Laser alignment of 4-bromoaniline at 5 GW/cm²

Treat 4-bromoaniline (SMILES Nc1ccc(Br)cc1) as a rigid rotor with polarizabilities 22.73, 14.69 and 9.19 Å³ along its principal axes of inertia a, b and c (B3LYP/def2-SVPD), in a linearly polarized, nonresonant laser. With no angular momentum about the polarization, a state is a function of the polarization's direction n = (x, y, z) in that frame. In GHz, with L = −i n×∇ on the unit sphere, rounded rotational constants, a coupling of 0.3163 per Å³·GW/cm² and an isotropic shift dropped,

H = 5.58 L_x² + 0.629 L_y² + 0.566 L_z² − 21.4x² − 8.7y².

Ignoring nuclear spin, bound the ground level E, the distance δ to the lowest level that is odd under n → −n, and the alignment ⟨x²⟩. All claims are about this model, not about experiment.

Bounds, including derived ones, are rounded outwards (lower ones down, upper ones up). Percentages come from the printed numbers.

Write X = x², Y = y² and Z = z², so that X + Y + Z = 1. Since ‖(iL_x − w·yz)ψ‖² ≥ 0, L_x² ≥ w(Z − Y) − w²YZ for any real w, and cyclically for the other axes. The choices w = (−0.44, 4.96, −4.5) give

5.58 L_x² ≥ −2.4552(Z − Y) − 1.080288YZ,
0.629 L_y² ≥ 3.11984(X − Z) − 15.4744064ZX,
0.566 L_z² ≥ −2.547(Y − X) − 11.4615XY,

so H ≥ U ≈ −15.7332X − 8.7918Y − 5.575Z − 1.0803YZ − 15.4744ZX − 11.4615XY. A quadratic on a triangle is lowest at a corner, or at a stationary point of an edge or of the inside. The corners give −15.7332, −8.7918 and −5.5750, and the stationary points −16.1898 at (0.828, 0, 0.172), −16.1788 at (0.803, 0.197, 0) and −16.1921 at (0.818, 0.06, 0.122). Hence E ≥ −16.193, where the potential alone gives −21.4.

The table shows what each square is worth, with the other w's optimized again. If the w's add to zero, U is the local energy of the exponential of a quadratic form, as in Barta's method. Slack is the distance to the best upper bound below, −15.668347368, relative to the zero-point energy 5.73.

choice | bound | slack
all three free | −16.193 | 9.2%
sum zero: (−0.44, 5, −4.56) | −16.194 | 9.2%
without 5.58 L_x² | −16.240 | 10%
without 0.629 L_y² | −17.88 | 39%
without 0.566 L_z² | −17.51 | 32%

Here the third free parameter gains almost nothing over Barta's form.

From above, |x|⁴ has ⟨x²⟩ = 9/11 and energy 1.195·16/7 − 21.4·9/11 − 8.7/11, so E ≤ −15.568, too high by 1.8% of the zero-point energy. To converge, keep the spherical harmonics of one parity up to degree J (Ritz's upper bound), and among the rest replace the potential by −21.4. That lowers H and leaves only degree J + 2 coupled, while higher degrees lie above 0.566(J + 4)(J + 5) − 21.4.

J (even, odd) | E | odd level | δ | time
0, 1 | [−21, −10] | [−18.4, −13.3] | [−9, 8] | 9 ms
2, 3 | [−16.5, −14.9] | [−15.79, −15.47] | [−0.9, 1.1] | 10 ms
4, 5 | [−15.684, −15.634] | [−15.6591, −15.6527] | [−0.026, 0.032] | 20 ms
6, 7 | [−15.66847, −15.66782] | [−15.657594, −15.657538] | [0.01022, 0.01094] | 20 ms
8, 9 | [−15.6683479, −15.6683440] | [−15.65758532, −15.65758509] | [0.0107586, 0.0107629] | 30 ms
10, 11 | [−15.668347380, −15.668347368] | [−15.657585293, −15.657585290] | [0.0107620, 0.0107621] | 40 ms

This passes the three squares at J = 4. Without the laser δ would be 1.195, so it is now 0.0090 of that. E is concave in the coefficient 21.4 of −x², with slope −⟨x²⟩. It is at least −15.50672 at 21.2 and −15.83023 at 21.6, and at most −15.66834 midway. So (−15.50672 + 15.66834)/0.2 ≤ ⟨x²⟩ ≤ (−15.66834 + 15.83023)/0.2, and the a axis of 4-bromoaniline has 0.8081 ≤ ⟨x²⟩ ≤ 0.8095. The last Ritz state has means (0.809, 0.099, 0.092) for (X, Y, Z), uncertified.

Gaps and ratios use the printed bounds unless stated. Intermediate decimals and uncertified values are each rounded from full precision.